The fourth S level of four bosons on a centre of charge 10, by projecting the repulsion

Four identical spinless bosons of unit mass and charge −1 move around a fixed charge Z = 10. In the continuum and in atomic units, H = Σᵢ(pᵢ²/2 − 10/rᵢ) + Σᵢ<ⱼ 1/rᵢⱼ. The sector S has L = 0 and even parity, with multiplets at E₁ ≤ E₂ ≤ …. Enclose E₄.

Bounds and ranges are rounded outwards (lower ends down, upper ends up), with the blocks' levels rounded down. The shares kept and each step's gap come from the printed numbers.

Without repulsion the orbitals lie at −50/n², and S begins with 1s⁴ at −200; 1s³2s at −162.5; 1s³3s at −155.556; 1s³4s at −153.125; 1s³5s at −152. So E₄ ≥ −153.125. As Z → ∞ the fourth level becomes 1s³4s. The hydrogenic Slater integrals of 1s³4s, in units of Z, are F⁰ = 5/8 for 1s²; F⁰ = 22513/390625, G⁰ = 22848/9765625 for 1s4s.

For a projector P on pair functions, Cauchy–Schwarz gives 1/r₁₂ ≥ P(P r₁₂ P)⁻¹P (Bazley). With a single function this replaces ⟨1/r₁₂⟩ by 1/⟨r₁₂⟩. At Z = 10 the six pairs of 1s³4s S are:
pair | number | ⟨1/r₁₂⟩ | ⟨r₁₂⟩ | share kept
1s² S | 3 | F⁰ = 6.250 | 0.2188 | 73%
1s4s S | 3 | F⁰ + G⁰ = 0.5997 | 2.405 | 69%
Summed over pairs, that keeps 15.0 of a repulsion of 20.5.

Let P cover all pairs from 1s–4s, so that a boson outside this set feels no repulsion. Lower all omitted orbitals of each l to the first of them, written for instance ≥5s (Fox). This comparison Hamiltonian splits into blocks. The inner block, with all four in the set, has 35 states, starting at −171.622, −143.014, −138.859 and −137.383. The others have infinitely degenerate levels. Here are the lowest few, one for each symmetry of the core, which is named by its largest component:
1s³ S + ≥5s: −135.769 − 50/25 ≥ −137.769
1s² S + ≥2p, ≥2p: −95.245 − 50/4 − 50/4 ≥ −120.245
The first undercuts −137.383, so E₄ ≥ −137.769.

Next we add hydrogenic shells or compact orbitals r^(l+j) exp(−20r), j = 0, 1, …, whose one-boson levels are also replaced by lower bounds. Compact (1,1) means one s and one p in all. At each step E₄ lies above the lesser of the two block columns, and below full CI in the same orbitals, all verified in interval arithmetic. Gaps are relative to 19.503, the best CI energy's rise above −153.125, and times leave out the integrals and the other moves.
step | added | states | inner block's fourth level | lowest other block | CI | gap | seconds | other moves tried, and their gaps
1 | 1s–4s | 35 | −137.383 | S + ≥5s at −137.769 | −131.334 | 33% | 0.06 | –
2 | compact (1,1) | 86 | −134.943 | S + ≥5s at −135.321 | −131.713 | 18% | 0.02 | 5s: 22%
3 | 5s | 148 | −134.995 | S + ≥6s at −134.701 | −133.353 | 8.4% | 0.03 | compact (2,2,1): 13%
4 | compact (2,2,1) | 363 | −134.312 | S + ≥6s at −134.035 | −133.533 | 4.0% | 0.2 | 6s: 8.3%
5 | compact (3,3,2,1) | 1006 | −134.088 | S + ≥6s at −133.832 | −133.584 | 2.6% | 0.3 | 6s: 3.9%; 2p: 3.9%
6 | compact (5,4,3,2) | 3032 | −133.973 | S + ≥6s at −133.745 | −133.608 | 1.9% | 0.5 | 6s: 2.5%; 2p: 2.6%
7 | compact (7,6,5,4,3) | 18890 | −133.862 | S + ≥6s at −133.650 | −133.619 | 1.2% | 3.7 | 6s: 1.8%; 2p: 1.9%
8 | 6s | 20518 | −133.857 | S + ≥7s at −133.282 | −133.622 | 1.2% | 3.1 | 2p: 1.2%
Step 3 moves the limiting block's ≥5s to ≥6s, worth 50(1/25 − 1/36) = 0.611, and the bound, now set by the inner block, gains 0.326. Thus −133.857 ≤ E₄ ≤ −133.622, from step 8.

These diagnostics are uncertified, and use unrounded values. The last CI state's repulsion of 18.4 comes mainly from the pair symmetries below. The fourth column is the share that the projection misses in each step's own CI state. The last is how far the fourth inner level, whichever state that then is, falls if this symmetry's repulsion is dropped.
symmetry | pairs | repulsion | missed at steps 1–8 | fall
S | 6.00 | 18.4 | 27%, 8.8%, 5.7%, 3.0%, 2.1%, 1.7%, 1.2%, 1.2% | 19.3
In all 0.21 is missed, 99.93% of it in S pairs, against a last gap of 0.235. Traces aside, the CI state (in brackets, the inner block's) has 3.999 (3.999) s bosons, and in unscreened orbitals it includes 51% (44%) 1s³5s, 37% (43%) 1s³4s, 7.7% (8.0%) 1s³3s and 1.3% (1.3%) 1s³2s.

The S continuum starts at the lowest S level of three bosons, which a separate calculation puts in [−132.06, −132.05]. So E₄ is bound by 1.56 to 1.81. Step 8's other eigenvalues put E₁ in [−165.160, −164.770], E₂ in [−138.820, −138.564] and E₃ in [−135.120, −134.879]. With the inner block's next level in place of its fourth, the lower bound on E₅ first clears −133.622 at step 8, with −133.282, which proves E₅ − E₄ ≥ 0.340.

Beyond first order, Δ = E₄ + (49/32)Z² − 2.05492Z lies in [−1.282, −1.046]. Projection and CI at other charges give:
Z = 6 (1s–7s, 2p + 25 compact): E₄ in [−43.960, −43.850], Δ in [−1.165, −1.054]
Z = 18 (1s–7s + 25 compact): E₄ in [−460.666, −460.160], Δ in [−1.530, −1.023]